The lowest energy per electron in the attractive Hubbard model on a two-dimensional net with four-rings, pentagons and three sites per cell

Spin-½ electrons move on an infinite two-dimensional lattice with sites A, B and C in each cell. Each cell's bonds, with the far end's cell offset in brackets, are of three types:
  α: A–B, A–C
  β: A–A(1,0), A–A(1,1)
  γ: B–C(0,1)
Coordination numbers are 6 for A, and 2 for B and C.

  H = −Σ_bonds t T_ij + Σ_sites U d_i,

with T_ij = Σ_σ (c†_iσ c_jσ + h.c.), n_i = n_i↑ + n_i↓ and d_i = n_i↑ n_i↓. Here t = 1 and U = −8. What is the least x = x_c for which H + xN ≥ 0 at every electron number N? Then −x_c is the infimum of the energy per electron.

Bounds are rounded outwards (lower ones down, upper ones up), and Lanczos's values of Δ up; a tiny safety margin can shift even round values. Percentages come from the printed bounds.

A lower bound on x_c. A pair of energy Δ shows that x_c ≥ −Δ/2. At wave vector k the one-electron levels solve ε³ + (2 cos k₁ + 2 cos(k₁ + k₂))ε² − 3ε − 2 cos k₁ + 2 cos k₂ − 2 cos(k₁ + k₂) = 0. Apply c†_A↑ c†_A↓, summed over the cells R with phase exp(ik·R) at k = (0, 0), to the empty lattice. Lanczos's recursion from this state has the diagonal elements −8, 0, −62/121, ≈−0.29320, ≈−0.19995 and squared couplings 20, 24.2, ≈21.438, ≈20.134. Numbers marked ≈ are rounded from exact fractions, which the later steps use. Two vectors give Δ = −4 − √(16 + 20) ≤ −10.0000, and further ones −10.4827, −10.6261 and −10.6690.
A larger basis has every configuration, up to translation, that H reaches in a few steps from a pair within one site. With 111 of them, the lowest Δ is about −10.646 at k = (0, 0), −10.111 at (0, π/2), −9.523 at (0, π), −9.825 at (2π/3, −2π/3), −9.162 at (2π/3, 2π/3), −8.994 at (π, 0) and −9.182 at (π, π/2). At k = (0, 0) the proved bounds are:
steps | configurations | x_c is at least
1 | 13 | 5.0228
2 | 43 | 5.2618
3 | 111 | 5.3231
4 | 219 | 5.3389
6 | 543 | 5.3441
7 | 759 | 5.3443
One electron at k = (0, 0) has energy at most −4.5615, so x_c ≥ 4.5615, which is no better.

An upper bound. Spread the terms of one cell of H + xN over equivalent places in a cluster operator h, or in several (I, II, …). The whole is then a positive sum of symmetric copies of these, so if the empty state is lowest in each, it is an exact ground state. The table has the least x for which this was proved, with each type of term's total shared equally and with the shares optimized. In equal sharing, each of several clusters counts once for every symmetric copy that it has per cell. The equivalent sites are B ~ C. Sites are named by position, so B10 is site B of cell (1,0).
row | sites | bonds | equal weights | optimized | excess over 5.3443 | seconds
(a) | B00 C01; A00 B00; A00 A10 | 1γ; 1α; 1β | 8.325 | 6.833 | 28% | <0.1
(b) | A00 B00 C01; A00 B00 A11 | 1α 1γ; 1α 1β | 7.660 | 6.780 | 27% | 0.2
(c) | A00 B00 C01 A11 | 1α 1β 1γ | 7.065 | 6.760 | 26% | <0.1
(d) | A00 B00 A01 C01 A11 | 2α 2β 1γ | 6.582 | 6.348 | 19% | <0.1
(e) | A00 A10 B10 A11 C11 A21 | 2α 4β 1γ | 6.192 | 6.154 | 15% | 0.2
(f) | A00 A10 B10 C10 A11 C11 A21 | 3α 4β 1γ | 6.201 | 6.131 | 15% | 0.9
(g) | A00 B00 A01 C01 B10 A11 C11 | 3α 2β 2γ | 6.729 | 6.307 | 18% | 1

Row (a), with sites numbered from 1 as listed, has bonds γ 12 in I, α 12 in II and β 12 in III. At x = 6.84, take
  h on I = −T_12 + 2.008(n_1 + n_2)/2.
  h on II = −2 T_12 + 0.047 d_1 − 16 d_2 + 0.346 n_1 + 11.672 n_2.
  h on III = −2 T_12 − 8.047(d_1 + d_2)/2 + 6.494(n_1 + n_2)/2.
With 1, 2, … electrons the lowest levels are all positive: about 0.004, 0.008, 2.01, 4.02 on I; 0.003, 0.006, 6.96, 8.08 on II; 1.25, 0.005, 3.72, 4.94 on III. So x_c ≤ 6.84. The table's 6.833 has a separate certificate, not shown, with less rounded coefficients.

Row (b) has bonds α 12, γ 23 in I and α 12, β 13 in II. At x = 6.79, take
  h on I = −0.073 T_12 − T_23 + 0.002 d_1 − 0.982 d_2 − 0.317 d_3 + 0.012 n_1 + 1.51 n_2 + 1.02 n_3.
  h on II = −1.927 T_12 − 2 T_13 − 9.114 d_1 + 1.112 d_3 − 14.701 d_2 + 6.076 n_1 + 0.702 n_3 + 11.05 n_2.
The levels are all positive: about 0.002, 0.004, 0.16, 0.19, 2.17, 3.79 on I; 0.005, 0.009, 2.46, 4.94, 10.35, 12.95 on II. So x_c ≤ 6.79. The table's 6.780 has a separate certificate.

Row (d) has bonds α 12 34, β 15 35, γ 24. At x = 6.35, take
  h = −2(T_12 + T_34)/2 − 2(T_15 + T_35)/2 − T_24 − 2.352(d_1 + d_3)/2 − 5.648 d_5 − 16(d_2 + d_4)/2 + 2.518(n_1 + n_3)/2 + 3.832 n_5 + 12.7(n_2 + n_4)/2.
The levels are all positive: about 0.46, 0.002, 0.81, 0.92, 3.31, 3.98, 7.46, 8.59, 13.05, 14.10. So x_c ≤ 6.35. The table's 6.348 has a separate certificate.

Row (e) has bonds α 23 45, β 12 14 26 46, γ 35. At x = 6.16, take
  h = −2(T_23 + T_45)/2 − 2(T_12 + T_14 + T_26 + T_46)/4 − T_35 − 3.635(d_1 + d_6)/2 − 4.365(d_2 + d_4)/2 − 16(d_3 + d_5)/2 + 2.739(n_1 + n_6)/2 + 3.421(n_2 + n_4)/2 + 12.32(n_3 + n_5)/2.
The levels are all positive: about 0.43, 0.003, 0.95, 0.80, 1.91, 1.88, 3.20, 3.65, 7.09, 7.85, 12.27, 12.96. So x_c ≤ 6.16. The table's 6.154 has a separate certificate.

Row (f) is best, and equal weights reach only 6.192. Result: 5.3443 ≤ x_c ≤ 6.131. So no larger complex can lie more than 0.7867 per electron below the best of the trial states. The upper bound comes from row (f), by a separate certificate that is not shown.